The 0–0 Franck–Condon factor for ¹¹B²⁸Si → ¹¹B²⁸Si⁺

In the photoionization of ¹¹B²⁸Si, each electronic state has a vibrational Hamiltonian H = −B d²/dρ² + V on ρ = r/rₑ > 0, where r is the bond length and z = 1 − 1/ρ. In cm⁻¹, for the reduced mass 7.9004 u, without rotation or electron spin:

¹¹B²⁸Si (⁴Σ⁻): rₑ = 1.92 Å, B = 0.5788, V = 238200z² − 256000z³ − 245000z⁴ + 222000z⁵ + 3100000z⁶, fitted to CCSD(T)/def2-TZVPP energies from 1.66 to 2.37 Å.
¹¹B²⁸Si⁺ (³Σ⁻): rₑ = 1.931 Å, B = 0.5722, V = 217700z² − 269000z³ − 466000z⁴ − 280000z⁵ + 5600000z⁶, fitted to CCSD(T)/def2-TZVPP energies from 1.66 to 2.41 Å.

Outside those ranges each V is only made to keep a single well. These rounded numbers define the problem. Use energy bounds to enclose q, the squared overlap in r of the two exact ground states. All claims are about this model, not about experiment.

Bounds, including any figure marked "at least", are rounded outwards (lower ones down, upper ones up), with Eckart's ε − L and α rounded up, and β − L down. Percentages, ratios and ⟨V⟩ (as ε less the kinetic energy) come from the printed numbers, but ε − L for several functions does not.

If a trial state has energy ε, and L ≤ E₀ and ε < β ≤ E₁, then Eckart's inequality limits its angle α from the ground state: sin²α ≤ (ε − L)/(β − L), in radians. A better L is Temple's, ε − σ²/(β − ε), where σ² is the energy variance. Kratzer's potential D(z − η)² supplies a first L, and β, through its levels D(1 − η)²(1 − g/n²), with g = D/B and n = v + ½ + √(g + ¼).

For ¹¹B²⁸Si, V ≥ 170800(z − 0.00033)² − 0.07 (g = 295090) gives L = 313.8, and V ≥ 171000(z − 0.001)² − 1 gives β = 937.1. The state ρ^639.8 exp(−638ρ) has kinetic energy 0.5788·638²/1278.6 = 184.262 and ⟨V⟩ ≈ 185.645, so ε ≤ 369.907. Then sin²α ≤ 56.2/623.3, and α ≤ 0.305. Its energy variance is 184.6, so Temple's bound is L = 369.581, which gives sin²α ≤ 0.326/567.5 and α ≤ 0.0240. On a grid, uncertified, α = 0.0062.

For ¹¹B²⁸Si⁺, V ≥ 133270(z − 0.00052)² − 0.1 (g = 232910) gives L = 275.4, and V ≥ 134000(z − 0.002)² − 2 gives β = 821.6. The state ρ^612.93 exp(−611ρ) has kinetic energy 0.5722·611²/1224.86 = 174.399 and ⟨V⟩ ≈ 176.525, so ε ≤ 350.924. Then sin²α ≤ 75.6/546.2, and α ≤ 0.382. Its energy variance is 238.7, so Temple's bound is L = 350.416, which gives sin²α ≤ 0.508/471.1 and α ≤ 0.0329. On a grid, uncertified, α = 0.0075.

In r the trial states decay as exp(−332.29167r) and exp(−316.41636r), and peak at 1.9254 and 1.9371 Å. With I(n, k) = Γ(n)/kⁿ their overlap is

I(1253.73, 648.70803)/√(I(1280.6, 664.58334)·I(1226.86, 632.83272)) ≈ 0.99411 ≈ cos 0.10863.

Angles between states obey the triangle inequality, so with Temple's bounds the exact states are 0.10863 ± 0.0569 apart, and 0.972 ≤ q ≤ 0.998. The table's later rows mix in neighbouring powers of ρ, equally on both sides, and θ is the angle between the two trial states.

functions | L from | ε − L of ¹¹B²⁸Si | α of ¹¹B²⁸Si | ε − L of ¹¹B²⁸Si⁺ | α of ¹¹B²⁸Si⁺ | θ | q | width/0.988347 | time
1 | Kratzer | 56.2 | 0.305 | 75.6 | 0.382 | 0.1086 | [0.48, 1.00] | 53% | –
1 | Temple | 0.326 | 0.0240 | 0.508 | 0.0329 | 0.10863 | [0.972, 0.998] | 2.6% | 8 ms
3 | Temple | 0.325 | 0.0240 | 0.504 | 0.0328 | 0.10862 | [0.972, 0.998] | 2.6% | 9 ms
5 | Temple | 0.000193 | 0.000584 | 0.000439 | 0.000966 | 0.108206 | [0.98800, 0.98867] | 0.068% | 10 ms
7 | Temple | 1.04×10⁻⁵ | 0.000136 | 5.18×10⁻⁵ | 0.000332 | 0.1082064 | [0.98823, 0.98844] | 0.021% | 20 ms
9 | Temple | 9.07×10⁻⁸ | 1.27×10⁻⁵ | 4.30×10⁻⁷ | 3.03×10⁻⁵ | 0.10820641 | [0.988327, 0.988347] | 0.0020% | 30 ms

Three functions gain almost nothing over one. From 1 to 9 functions the sum of Temple's two gaps shrinks 1600000-fold, but that of the angles, which go as their square roots, only 1300-fold. In the last row ¹¹B²⁸Si⁺ contributes 70% of the total. Harmonic states exp(−a(r − rₑ)²/2), with a₁ = 174.022 and a₂ = 165.421 Å⁻² and centres 0.011 Å apart, would give q = [2√(a₁a₂)/(a₁ + a₂)]·exp(−0.011²a₁a₂/(a₁ + a₂)) ≈ 0.98947, too high by at least 0.0011. Since q > ½, no other level of ¹¹B²⁸Si⁺ can take a larger share than v = 0. The nine functions put the zero-point energies in [369.82330, 369.82331] and [350.80901, 350.80902], so it changes by an amount in [−19.01430, −19.01428] cm⁻¹.

Gaps and ratios use the printed bounds unless stated. Intermediate decimals and uncertified values are each rounded from full precision.